Density-matrix conditions for a ring of 7 sites in the attractive Hubbard model

The seven sites have one orbital each, and the seven bonds are 1–2–…–7 and 1–7. The Hamiltonian is H = −t Σ hᵢⱼ + U Σ nᵢ↑nᵢ↓, where hᵢⱼ = Σσ (c†ᵢσ cⱼσ + h.c.) hops along a bond. Here t = 1 and U = −4, so energies are in units of t.

We bound E₀, the lowest energy of this finite lattice model with six electrons and any spin, by minimizing ⟨H⟩ under conditions that every two-electron density matrix obeys. The dual solutions are verified in interval arithmetic.

Bounds are rounded outwards (lower ones down, upper ones up, after a tiny safety margin that can shift even round values). Gaps, gains and their percentages come from the printed numbers, and those marked ≤ are rounded up.

The one-electron levels are −2, −1.247 (twice), 0.445 (twice) and 1.802 (twice), so six free electrons close a shell below a gap of 1.692. The best determinant found gives E₀ ≤ −14.916 and a Lanczos vector of spin 0 over 1225 determinants gives E₀ ≤ −16.060, a correlation energy of 1.144.

Averaged over spin rotations and the 14 permutations of the sites that preserve H, the one- and two-electron density matrices have 68 distinct entries, which fix ⟨H⟩ and are tied by ⟨Σnᵢ⟩ = 6 and ⟨c†c(Σnᵢ − 6)⟩ = 0. Condition D asks for ⟨A†A⟩ ≥ 0 for every combination A of products cc, which gives blocks of 28 singlet and 21 triplet pairs. Alone, it lets all 15 electron pairs take the ground state of two electrons with the one-body terms divided by 5. That energy is at least −4.0793 for a singlet and −0.6494 for a triplet, so E₀ ≥ 15×(−4.0793) = −61.1895.

Q does the same for c†c†, and G for c†c less a constant, with 49 charge and 49 spin operators. T1 and T2 ask for ⟨A†A + AA†⟩ ≥ 0 with A made of ccc or of c†cc, in which three-electron terms cancel; T2 has 343 spin-½ and 147 spin-3/2 operators. Symmetry splits the blocks further.

conditions | largest block | seconds | E₀ ≥ | gap/correlation energy
DQ | 16 | 0.05 | −60.945 | 3924%
DG | 25 | 0.1 | −16.297 | 21%
DQG | 25 | 0.1 | −16.286 | 20%
DQG + T1 | 56 | 0.3 | −16.218 | 14%
DQG + T2 terms within a bond | 25 | 0.1 | −16.286 | 20%
DQG + T2 terms on any two sites | 67 | 0.2 | −16.178 | 10%
DQG + T1 + T2 | 172 | 2.7 | −16.093 | 2.9%

The optima found violate the missing conditions by these lowest eigenvalues, for A with a unit vector of coefficients over distinct products of spin orbitals.

optimum | Q (singlet, triplet) | G (charge, spin) | T1 (spin ½, 3/2) | T2 (spin ½, 3/2)
D | −0.19, −0.15 | −2.3, −2.5 | −0.69, −0.67 | −2.5, −2.5
DQ | imposed | −2.0, −2.0 | −0.50, −0.50 | −2.0, −2.0
DG | −0.060, ≥ 0 | imposed | −0.072, −0.034 | −0.11, −0.071
DQG | imposed | imposed | −0.056, −0.034 | −0.065, −0.034
DQG + T1 | imposed | imposed | imposed | −0.024, −0.014

A most violated T2 operator at the DQG optimum has 0%, 74% and 26% of its weight on one, two and three sites. Of the 0.193 that T1 and T2 gain together, T1 alone brings 35% and T2 within bonds 0%. Taking one block out of DQG lowers its unrounded bound by 44.408 for G's spin block, 0.099 for G's charge block, 0.036 for D's singlets, 0.020 for D's triplets and 0.011 for Q's singlets, and by under 0.001 for Q's triplets. Some of the uncertified optimal moments compare with the symmetry-averaged trial state's as follows.

moment | DQ | DQG | all five | trial state
⟨n₁↑n₁↓⟩ | 2.127 | 0.332 | 0.325 | 0.323
⟨h₁₂⟩ | 0.197 | 0.999 | 0.999 | 1.002
⟨S₁·S₂⟩ | −0.011 | −0.059 | −0.066 | −0.067
natural occupation 2 | 1.000 | 1.668 | 1.665 | 1.674
natural occupation 3 | 1.000 | 1.668 | 1.665 | 1.674
natural occupation 4 | 0.845 | 0.283 | 0.298 | 0.290
natural occupation 5 | 0.845 | 0.283 | 0.298 | 0.290

As the electron number N varies, the first three rungs give these lower bounds.

N | best determinant | trial spin | E₀ ≤ | DQ | DG | DQG | last gap/correlation energy
2 | −5.03780 | 0 | −5.66848 | −5.66849 | −5.66849 | −5.66849 | ≤0.01%
3 | −6.784 | 1/2 | −7.354 | −13.418 | −8.400 | −8.400 | 184%
4 | −10.055 | 0 | −11.047 | −25.299 | −11.113 | −11.113 | 6.7%
5 | −11.630 | 1/2 | −12.672 | −41.211 | −13.763 | −13.754 | 104%
6 | −14.916 | 0 | −16.060 | −60.945 | −16.297 | −16.286 | 20%
7 | −16.108 | 1/2 | −17.108 | −84.001 | −18.411 | −18.325 | 122%
8 | −18.894 | 0 | −19.892 | −64.945 | −20.238 | −20.121 | 23%